Barta bounds for the 1sσ level of BeLi⁶⁺ at R = 0.8

An electron in ℝ³ has H = −½Δ − 4/r_A − 3/r_B in atomic units, with A and B fixed 0.8 apart. With ξ = (r_A+r_B)/0.8 and η = (r_B−r_A)/0.8, 1sσ is f(ξ)g(η), where f has no node and g has no node. We enclose its energy E without any integral.

Bounds are rounded outwards (lower ones down, upper ones up). Gaps come from the printed bounds.

The atomic ψ = exp(−4r_A) has Hψ/ψ = −8 − 3/r_B, which has no floor. With both cusps, exp(−4r_A − 3r_B) has Hψ/ψ = −25/2 − 12cos θ, where AB subtends θ at the electron, so −49/2 ≤ E ≤ −1/2.

For E = −(25/8)p², 2r_Ar_B(H−E) acts on fg as the sum of
X = −(ξ²−1)∂² − 2ξ∂ + p²(ξ²−1) − 5.6ξ and Y = −(1−η²)∂² + 2η∂ + p²(1−η²) − 0.8η.
X's lowest eigenvalue α and Y's lowest β grow with p and cancel at 1sσ, so α + β ≥ 0 at some p proves E ≥ −(25/8)p². By Barta's inequality they lie within the ranges of Xf/f and Yg/g for positive trial functions.

From below, take p = 1.99, t = (ξ−1)/(ξ+1) in [0,1), and f = (ξ+1)^(0.41) e^(−1.99ξ)h(t). Then Xf/f has the term (3.98×1.41 − 5.6)ξ ≥ 0.0118, and the rest is −2.042 − 0.168t − [t(1−t)²h″ + (1 − 9.14t + 0.18t²)h′]/h. Put h = exp(∫v dt) with v = 0.02. That makes the rest
−2.062 + 0.014t − 0.003t² − 0.0004t³,
which runs from −2.062 at t = 0 to −2.051 at 1. Adding the ξ term's 0.0118, α ≥ −2.05.
Put g = exp(∫v dη) with v = 0.68 + 1.23η − 0.45η². Then Yg/g = 3.960 − 0.8η − 3.960η² − (1−η²)(1.692 + 0.773η + 0.901η² − 1.107η³ + 0.203η⁴) + 2η(0.68 + 1.23η − 0.45η²)
= 2.268 − 0.213η − 0.709η² + 0.980η³ + 0.698η⁴ − 1.107η⁵ + 0.203η⁶,
whose turning and end values are 2.800 at η = −1, 2.106 at −0.66, 2.282 at −0.12, 2.110 at 0.62, 2.129 at 0.91 and 2.120 at 1. So β ≥ 2.10, α + β ≥ 0.05, and E ≥ −(25/8)(1.99)² ≥ −12.38. Here and below, coefficients are shown rounded, but each step and value uses the exact ones.

From above, take p = 1.955, and f = (ξ+1)^(0.43) e^(−1.955ξ)h(t). Then Xf/f has the term (3.91×1.43 − 5.6)ξ ≤ −0.0087, and the rest is −2.1113 − 0.1849t − [t(1−t)²h″ + (1 − 8.96t + 0.14t²)h′]/h. Put h = exp(∫v dt) with v = 0.02. That makes the rest
−2.1313 − 0.0061t − 0.002t² − 0.0004t³,
which runs from −2.1313 at t = 0 to −2.1398 at 1. Adding the ξ term's −0.0087, α ≤ −2.140.
Put g = exp(∫v dη) with v = 0.81 + 1.05η − 0.42η². Then Yg/g = 3.8220 − 0.8η − 3.8220η² − (1−η²)(1.7061 + 0.861η + 0.4221η² − 0.882η³ + 0.1764η⁴) + 2η(0.81 + 1.05η − 0.42η²)
= 2.1159 − 0.041η − 0.4380η² + 0.903η³ + 0.2457η⁴ − 0.882η⁵ + 0.1764η⁶,
whose turning and end values are 2.1200 at η = −1, 1.8373 at −0.76, 2.1168 at −0.04, 2.0852 at 0.40, 2.1234 at 0.82 and 2.0800 at 1. So β ≤ 2.124, α + β ≤ −0.016, and E ≤ −(25/8)(1.955)² ≤ −11.94.

At p = 1.99, α's floor −2.05 becomes −2.20 without the coefficient 0.02. At p = 1.99, β's floor 2.10 becomes 0.76 without the coefficient 0.68, −0.34 without the coefficient 1.23 and 1.67 without the coefficient −0.45. Without (ξ+1)^(0.41), Xf/f would fall like −1.62ξ and give no bound.

Tuning p and the polynomials in the two exponents, of the listed degrees in t and η, gives these bounds on E. It starts from a fit to the finite-difference results below. The slack is how far the floors lie under α and β at the true p.
degrees | lower | upper | gap/(−E) | slack under α, β | time
0, 0 | −31.1 | −8.8 | 185% | 0.2, 3 | 2 ms
0, 1 | −24.6 | −11.3 | 110% | 0.2, 2 | 30 ms
1, 2 | −12.9 | −11.7 | 9.9% | 0.0002, 0.3 | 70 ms
1, 3 | −12.21 | −11.99 | 1.8% | 0.0002, 0.04 | 70 ms
2, 4 | −12.20 | −12.00 | 1.7% | 5×10⁻⁶, 0.04 | 80 ms
3, 6 | −12.097 | −12.078 | 0.16% | <10⁻⁶, 0.004 | 0.1 s
4, 8 | −12.0868 | −12.0856 | 0.0099% | <10⁻⁶, 0.0002 | 90 ms

Finite differences, uncertified, give E ≈ −12.0862 and α = −β ≈ −2.111. At degree 3, the best Yg/g touches its floor at −0.65 (weight 0.28), 0.65 (weight 0.55) and 1.00 (weight 0.17), the weights being the Lagrange multipliers of the search for the highest floor. As a distribution these have ⟨η⟩ = 0.35 and ⟨η²⟩ = 0.52, against the true 0.49 and 0.50.